Young-diagram inequalities for an SU(3) strip with four sites, two triangles and two pentagons per cell

For each n ∈ ℤ, the sites aₙ, bₙ, cₙ and dₙ have three states (colours), P swaps two sites, and

H = Σₙ [P(aₙ, bₙ) + P(aₙ, cₙ) + P(aₙ, dₙ) + P(cₙ, bₙ₊₁) + P(dₙ, bₙ₊₁) + P(bₙ, aₙ₊₁) + P(cₙ, dₙ)].

Bound the ground-state energy per cell, e, in exact rationals.

Bounds and percentage ranges are rounded outwards (lower ends down, upper ends up), but values after ≈ are rounded to the nearest. The gap and percentages come from the printed bounds.

Averaged over n, let x = ⟨P(aₙ, bₙ)⟩, y = ⟨P(aₙ, cₙ) + P(aₙ, dₙ) + P(cₙ, bₙ₊₁) + P(dₙ, bₙ₊₁)⟩/4, z = ⟨P(bₙ, aₙ₊₁)⟩ and u = ⟨P(cₙ, dₙ)⟩, so that e = x + 4y + z + u. A block here is two groups of sites, with one coupling inside each and one between them. The sum P(A) of all swaps in a group equals Σ(column − row) over the boxes of its Young diagram, which has at most three rows and is written by row lengths. The swaps across are P(A; B) = P(A ∪ B) − P(A) − P(B), and α⊗β → γ gives the diagrams of A, B and A ∪ B. A block's lowest level, averaged over its images under the lattice's symmetries, is a linear inequality on the means, and a linear program combines these.

Single bonds give x ≥ −1, y ≥ −1, z ≥ −1 and u ≥ −1, so e ≥ −1 − 4 − 1 − 1 = −7. Such blocks of three gain nothing in x, y, z and u alone.

Blocks of four sites:
- P(b₁, b₂, c₂; a₂) is least for [21]⊗[1] → [211], at −2 − 0 = −2, so x + y + z ≥ −2 (the last optimum had −3).
- P(a₁, b₂; c₁, d₁) is least for [11]⊗[2] → [211], at −2 + 1 − 1 = −2, tied with [2]⊗[11] → [211] and [2]⊗[2] → [22], so y ≥ −1/2 (was −1).
Then e = (x + y + z) + 3y + u ≥ −2 − 3/2 − 1 = −9/2 = −4.5. An optimal point is x = −1, y = −1/2, z = −1/2, u = −1.

Blocks of five sites:
- P(b₁, b₂, c₂, d₂; a₂) is least for [22]⊗[1] → [221], at −2 − 0 = −2, tied with [31]⊗[1] → [311], so x + 2y + z ≥ −2 (was −5/2).
Then e = (x + 2y + z) + 2y + u ≥ −2 − 1 − 1 = −4. An optimal point is x = −1, y = −1/2, z = 0, u = −1. Such blocks of six gain nothing in x, y, z and u alone.

All two-group blocks of up to six among seven consecutive sites (ordered a₁, b₁, c₁, d₁, a₂, …), with 11 unknowns, stay at −4.

From above, take products of antisymmetrized blocks. A swap is −1 inside one, and between blocks its mean is the chance of equal colours. Periods of 1, 2 and 3 cells were searched.
- Single sites, repeated every three cells: give colour 1 to a₁, b₂, c₂, c₃, colour 2 to b₁, c₁, d₂, a₃ and colour 3 to d₁, a₂, b₃, d₃. Then x = 0, y = 0, z = 0 and u = 0, so e ≤ 0.
- Pairs, repeated every three cells: antisymmetrize a₁b₁ in colours {1, 2}, c₁d₁ in colours {1, 3}, c₂d₂ in colours {1, 2} and c₃d₃ in colours {2, 3}; give colour 1 to a₃, colour 2 to b₂ and colour 3 to a₂, b₃. Then x = (−1 + 2×0)/3 = −1/3, y = (4×1/4 + 8×0)/12 = 1/12, z = 0 and u = −1, so e ≤ −1.
- Up to three sites, repeated every three cells: antisymmetrize a₁c₁d₁ in a singlet, b₁a₂b₂ in a singlet, c₂d₂b₃ in a singlet and a₃c₃d₃ in a singlet. Then x = (2×1/3 − 1)/3 = −1/9, y = (−6×1 + 6×1/3)/12 = −1/3, z = (−1 + 2×1/3)/3 = −1/9 and u = −1, so e ≤ −23/9 ≈ −2.5556.

Numerically, weighted clusters of 9 sites certify e ≥ −3.668 (0.2 s for the best cluster tried), and a matrix-product state of bond dimension 32 certifies e ≤ −3.264 (5 s). The gap between the rational bounds −4 and −23/9 is 1.444, about 26% of the best upper bound's depth below the infinite-temperature energy of 7/3. By the numerical bounds, the rational lower bound's own error is 22 to 51% of that gap.

The matrix-product state has x = −0.379, y = −0.418, z = −0.214 and u = −0.998 (uncertified).